Weighted clusters for the spin-1 XY model with single-ion anisotropy on the tetragonal lattice, J = (1, 0.3), Δ = 0, D = 0.5

Spins 1 sit on the infinite tetragonal lattice (square layers in a simple stack). Its 3D cell has one site (A), and A(1,0,0) is A shifted by (1,0,0) cells. Each cell's three bonds form two symmetry classes:
class 1, J₁ = 1: A–A(1,0,0), A–A(0,1,0) (in a layer, making sheets)
class 2, J₂ = 0.3: A–A(0,0,1) (between layers, making chains)
H = Σ J (SˣᵢSˣⱼ + SʸᵢSʸⱼ + Δ SᶻᵢSᶻⱼ) + D Σ (Sᶻᵢ)² counts each bond once, with Δ = 0, D = 0.5 and ħ = 1. Bound the ground-state energy per site, e.

Bounds are rounded outwards (lower ones down, upper ones up), and the levels in the term-by-term sum down. Unless stated otherwise, gaps and percentages come from the printed numbers.

Let t₁, t₂ be the means of ⟨SˣSˣ + SʸSʸ⟩ over each class, z₁, z₂ those of ⟨SᶻSᶻ⟩ over each class and q that of ⟨(Sᶻ)²⟩ over the sites. Then e = 2t₁ + 0.3 t₂ + 0.5 q. One bond splits by its total Sᶻ, with levels ±√2, 0, −1, 1, 0 in class 1; ±√0.18, 0, −0.3, 0.3, 0 in class 2. (Sᶻ)² is 0 or 1. Term by term, e ≥ −2 × 1.4143 − 0.4243 = −3.2529.

Any state bounds e from above. These repeat a unit along the given cell vectors, perhaps with commuting or disjoint gates on top, so that interval arithmetic can evaluate them on the infinite lattice.
optimized unit | repeated by | e ≤
two unentangled spins | (1,1,0) (1,0,1) (0,1,1) | −2.0567
one 10-site and one 6-site cluster | (2,−1,−1) (1,2,1) (0,2,−2) | −2.0996
one 10-site and one 6-site cluster joined by four 3-site and one 2-site gate | (2,2,0) (2,−1,1) (1,−1,−2) | −2.1203

For Anderson's cluster bound, spread one cell's total couplings, 2 for t₁, 0.3 for t₂, 0 for z₁, 0 for z₂ and 0.5 for q, over the matching terms in a cluster, to make an operator W. Averaged over its symmetry copies, ⟨W⟩ = e in the ground state, so e ≥ λ for its lowest eigenvalue λ. The weights can be tuned, and other terms added with weights that cancel over equivalent places, since neither changes that average. These are five of 20 clusters tried with tuned weights, each the best trade-off of bound and simplicity in its size range, except III, picked as a weaker contrast:
I, a class-2 bond with two of its ten neighbours: A, A(0,0,1), A(0,1,0), A(0,−1,0)
II, A with four of its six neighbours: A, A(0,0,1), A(0,0,−1), A(0,1,0), A(0,−1,0)
III, a class-1 bond with four of its ten neighbours: A, A(1,0,0), A(0,0,1), A(0,0,−1), A(1,0,1), A(1,0,−1)
IV, A with its six neighbours: A, A(0,0,1), A(0,0,−1), A(1,0,0), A(−1,0,0), A(0,1,0), A(0,−1,0)
V, A with its six neighbours and two further sites: A, A(−1,0,0), A(0,0,1), A(0,0,−1), A(1,0,0), A(0,1,0), A(0,−1,0), A(−1,1,0), A(−1,−1,0)

The table has certified lower bounds on e, with the number of free weights in brackets. The gap is from a row's best bound to the best trial state's energy, relative to 2.4536, that state's depth below the infinite-temperature energy 1/3.
cluster | sites | bonds by class | equal weights | tuned weights | added pair terms | added three-site terms | gap | seconds
I | 4 | 2+1 | −2.4796 | −2.4356 (2) | none free | none free | 13% | 0.3
II | 5 | 2+2 | −2.4587 | −2.4099 (2) | none free | none free | 12% | 0.7
III | 6 | 3+4 | −2.6728 | −2.6591 (3) | −2.6591 (4) | −2.6591 (11) | 22% | 1
IV | 7 | 4+2 | −2.2853 | −2.2626 (2) | none free | none free | 5.8% | 2
V | 9 | 8+2 | −2.2744 | −2.2286 (13) | −2.2210 (38) | not run | 4.1% | 20
On V, tuned weights close 30% of the gap from −2.2744 and added pair terms 4.9%. The 5 sites of II beat the 6 of III by 0.2492.

Number the sites of V from 1 to 9. Each row's terms share its weight evenly.
for | terms | equal weight | mean in a ground state of that W | tuned weight
t₁ | 1–2 | 0.25 | −1.031 | 1.32
t₁ | 1–5 | 0.25 | −1.089 | 0.15
t₁ | 1–6, 1–7 | 0.5 | −1.046 | 0.44
t₁ | 2–8, 2–9 | 0.5 | −1.097 | 0.22
t₁ | 6–8, 7–9 | 0.5 | −1.157 | −0.13
t₂ | 1–3, 1–4 | 0.3 | −1.032 | 0.3
z₁ | 1–2 | 0 | −0.071 | −0.94
z₁ | 1–5 | 0 | −0.100 | 0.22
z₁ | 1–6, 1–7 | 0 | −0.082 | 0.28
z₁ | 2–8, 2–9 | 0 | −0.130 | 0.24
z₁ | 6–8, 7–9 | 0 | −0.174 | 0.2
z₂ | 1–3, 1–4 | 0 | −0.062 | 0
q | 1 | 1/18 | 0.486 | 0.31
q | 2 | 1/18 | 0.469 | 0.11
q | 3, 4 | 1/9 | 0.352 | 0
q | 5 | 1/18 | 0.401 | 0.02
q | 6, 7 | 1/9 | 0.452 | 0.04
q | 8, 9 | 1/9 | 0.453 | 0.02
Equal weights let t₁ be −1.157 on 6–8 but −1.031 on the equivalent 1–2. Tuning gives these two terms the weights −0.065 and 1.3, and both means become −1.076 in a mixture of the tuned W's lowest states. For total Sᶻ = 0, 1, 2, 3, 4, W's lowest levels are −2.2286, −2.2282, −2.2019, −2.1446, −2.0498, and no other sector goes below the least of them. With these rounded weights, interval Cholesky factorization proves W ≥ −2.2287, so e ≥ −2.2287. The table's −2.2286 comes from a separate certificate, with the weights tuned to seven decimals.

That optimum still tells apart operators that the lattice makes equivalent. Added terms equalize the sets (a), (b) and (c) in turn, each the best of up to four tried, using six of the 25 further free weights.
set | added terms | mean just before its turn | weight
(a) | SˣSˣ + SʸSʸ on 1–8, 1–9 | 1.008 | −0.18
(a) | SˣSˣ + SʸSʸ on 2–6, 2–7 | 1.040 | −0.01
(a) | SˣSˣ + SʸSʸ on 5–6, 5–7 | 1.028 | 0.19
(b) | Sᶻ₂Sᶻ₃, Sᶻ₂Sᶻ₄ | −0.034 | 0.27
(b) | Sᶻ₃Sᶻ₅, Sᶻ₄Sᶻ₅ | −0.072 | −0.09
(b) | Sᶻ₃Sᶻ₆, Sᶻ₄Sᶻ₆, Sᶻ₃Sᶻ₇, Sᶻ₄Sᶻ₇ | −0.060 | −0.18
(c) | SˣSˣ + SʸSʸ on 2–5 | 1.050 | −0.04
(c) | SˣSˣ + SʸSʸ on 6–7 | 1.062 | 0.09
(c) | SˣSˣ + SʸSʸ on 8–9 | 1.005 | −0.05
The 18 earlier weights are now 0.89, 0.38, 0.87, −0.02, −0.12, 0.3, −0.42, −0.01, −0.14, 0.43, 0.14, 0, 0.37, 0.17, −0.01, −0.03, −0.06, 0.06. With this rounding, W ≥ −2.2220, so e ≥ −2.2220, a gain of 0.0067. With unrounded weights, the three steps bring 48%, 30% and 22% of the gain. The table's −2.2210 comes from a separate certificate, with all 38 free weights tuned to seven decimals.

The best lower bound is the table's entry for V with added pair terms, whose certificate isn't printed. So −2.2210 ≤ e ≤ −2.1203, which is 0.0636 to 0.1643 below the unentangled state's −2.0567. Diagonalizing 9 sites with periods (1,2,−1) (1,0,2) (1,−1,−1) gives an uncertified −1.2735, which the upper bound rules out for the infinite lattice.
uncertified mean | optimum of cluster V | best trial state | difference × coefficient in e
t₁ | −1.0699 | −1.0330 | 0.0738
t₂ | −1.0339 | −0.9598 | 0.0222
z₁ | −0.0806 | −0.0541 | 0.0000
z₂ | −0.0408 | 0.0000 | 0.0000
q | 0.4581 | 0.4673 | 0.0046
The last column adds up to 0.1006, which differs from cluster V's gap of 0.1007 owing to rounding.

Retuning cluster IV, without added terms, at other values of D gives these bounds, beside some of its uncertified means:
D | e ≥ | q
−0.1 | −2.5451 | 0.49
0.1 | −2.4488 | 0.48
0.3 | −2.3546 | 0.47
0.7 | −2.1728 | 0.44
0.9 | −2.0852 | 0.43
1.3 | −1.9165 | 0.41
Used as a trial state at another D, the original ground state has energy e + (q)(D − 0.5), which can't be below that row's bound. Since e ≤ −2.1203, D = 1.3 gives q ≥ (−1.9165 + 2.1203)/0.8 ≥ 0.254 and D = −0.1 gives q ≤ (−2.5451 + 2.1203)/(−0.6) ≤ 0.708.